Bounds on the spread of a 8a′ hole in FSN

FSN lies in the yz plane, with z pointing from S to N and F on the +y side. It has F–S = 1.69 Å, S–N = 1.46 Å and ∠FSN = 117°. Ĥ is the Coulomb Hamiltonian of 18 electrons (14 more are frozen) in 11 orbitals: 7a′² 8a′² 9a′² 10a′² 2a″² 11a′² 12a′² 3a″² 13a′² of Hartree–Fock (RHF) in cc-pVDZ, and the lowest 2 of the 3 virtual combinations closest to the STO-3G space. Its rounded integrals define a finite-basis problem, not the continuum one. Energies are in eV, with totals counted from E(RHF) = −551.319 Eh. The Fock levels are 7a′ −43.29 (90% on F), 8a′ −34.74 (56% on N), 9a′ −23.47 (49% on S), 10a′ −18.50 (59% on F), 2a″ −18.23 (83% on F), 11a′ −17.81 (54% on F), 12a′ −14.96 (51% on N), 3a″ −13.94 (52% on S), 13a′ −12.51 (65% on N), 4a″ 3.04 (65% on N) and 14a′ 5.95 (60% on S). Percentages are uncertified weights of orbitals on atoms and, below, of vectors in excitations i → a of the RHF determinant (only the largest are listed).

ψ is the lowest of 642 ¹A′ states (in Cs). An electron is suddenly removed from 8a′. Bound the probability F(t) that the ion is left less than t above ψ, from k Lanczos steps on the normalized hole state. Their diagonal and off-diagonal elements a_k and b_k are fixed by its first 2k energy moments (ψ comes from an untimed, verified diagonalization). Bounds are rounded outwards. Widths are taken from the printed bounds; other table entries, intermediate steps and diagnostics use unrounded values.

The 8a′ spin orbital has occupation 0.9992, and its hole spreads over 2760 ²A′ states with mean a₁ = 34.465, against Koopmans' 34.74. The variance, b₁² = 5.264², is 17% 9a′ 3a″ → 4a″, 14% 8a′ 3a″ → 4a″ and 12% 8a′ 13a′ → 14a′. By Cantelli, F(26) ≤ 5.264²/(5.264² + 8.465²) < 0.280 and F(50) ≥ 15.535²/(5.264² + 15.535²) > 0.896.

With a₂ = 42.766 and b₂ = 13.957, the orthonormal polynomials at t = 38 are p₁ = 3.535/5.264 = 0.6715 and p₂ = (−4.766×0.6715 − 5.264)/13.957 = −0.6065. So a line at 38 can hold at most 1/(1 + 0.6715² + 0.6065²) < 0.551. It does so when the Lanczos matrix is extended to 3×3 with the diagonal element 38 − 13.957×0.6715/(−0.6065) ≈ 53.5, which gives the rounded weights 0.4392 at 29.3, 0.5498 at 38 and 0.0110 at 63.4. By the Chebyshev–Markov–Stieltjes inequalities, its weight below t, without and with that line, encloses the true one: F(38) is in [0.438, 0.990]. No gap is needed.

The chain goes on with (a, b) = (54.1, 23.8), (70.2, 32.2), …, and 32 steps take 240 ms. The table bounds F(t), and its last row the most that any cell of a fine partition of the energy axis can hold:
t | k = 1 | k = 2 | k = 4 | k = 8 | k = 16 | k = 32
26 | [0, 0.280] | [0, 0.167] | [0, 0.148] | [0.001, 0.105] | [0.003, 0.078] | [0.006, 0.054]
30 | [0, 0.582] | [0, 0.533] | [0.001, 0.488] | [0.008, 0.423] | [0.036, 0.332] | [0.075, 0.257]
32 | [0, 0.821] | [0, 0.821] | [0.020, 0.729] | [0.048, 0.653] | [0.095, 0.544] | [0.138, 0.448]
34 | [0, 0.993] | [0.043, 0.945] | [0.092, 0.906] | [0.149, 0.858] | [0.194, 0.807] | [0.265, 0.728]
36 | [0.078, 1] | [0.236, 0.976] | [0.263, 0.967] | [0.338, 0.943] | [0.434, 0.913] | [0.522, 0.876]
38 | [0.310, 1] | [0.438, 0.990] | [0.482, 0.982] | [0.571, 0.964] | [0.665, 0.944] | [0.735, 0.924]
42 | [0.671, 1] | [0.691, 1] | [0.764, 0.993] | [0.817, 0.983] | [0.858, 0.970] | [0.892, 0.955]
50 | [0.896, 1] | [0.909, 1] | [0.932, 1] | [0.947, 0.999] | [0.958, 0.997] | [0.968, 0.994]
any one line | ≤ 1 | ≤ 0.92 | ≤ 0.82 | ≤ 0.72 | ≤ 0.62 | ≤ 0.47

Diagonalization (uncertified) finds the main lines 0.040 at 29.01 (11% 2a″ 12a′ 13a′ → 4a″ 14a′), 0.035 at 31.96 (6.8% 2a″ 12a′ 13a′ → 4a″ 14a′), 0.12 at 33.30 (11% 8a′ hole) and 0.038 at 35.65 (5.4% 10a′ 12a′ 3a″ → 4a″ 14a′). The widest interval left, at t = 34, is 0.70 eV from the line at 33.30. At k = 32, the moments prove that no state of the ion holds half of the 8a′ hole, so the orbital picture fails for it.

For each hole, the same bounds on F at a window's two ends bound the weight in it:
hole | occupation | a₁ | b₁ | k | heaviest Ritz line | window | weight in it
7a′ | 0.999 | 43.44 | 7.93 | 32 | 0.682 at 40.56 | 39 to 43 | [0.419, 0.807]
8a′ | 0.999 | 34.47 | 5.26 | 32 | 0.399 at 32.77 | 31 to 35 | [0.065, 0.707]
9a′ | 0.996 | 23.51 | 6.18 | 32 | 0.513 at 21.41 | 19 to 23 | [0.483, 0.771]
10a′ | 0.995 | 18.68 | 6.57 | 32 | 0.621 at 15.77 | 14 to 18 | [0.685, 0.781]
2a″ | 0.997 | 18.34 | 7.21 | 32 | 0.708 at 15.64 | 14 to 18 | [0.707, 0.710]
11a′ | 0.997 | 17.87 | 7.03 | 32 | 0.749 at 14.83 | 13 to 17 | [0.762, 0.791]
12a′ | 0.993 | 14.88 | 5.56 | 32 | 0.859 at 13.09 | 11 to 15 | [0.859, 0.865]
3a″ | 0.960 | 14.65 | 4.53 | 32 | 0.822 at 13.47 | 11 to 15 | [0.821, 0.823]
13a′ | 0.975 | 12.64 | 5.66 | 32 | 0.920 at 11.19 | 9 to 13 | [0.919, 0.921]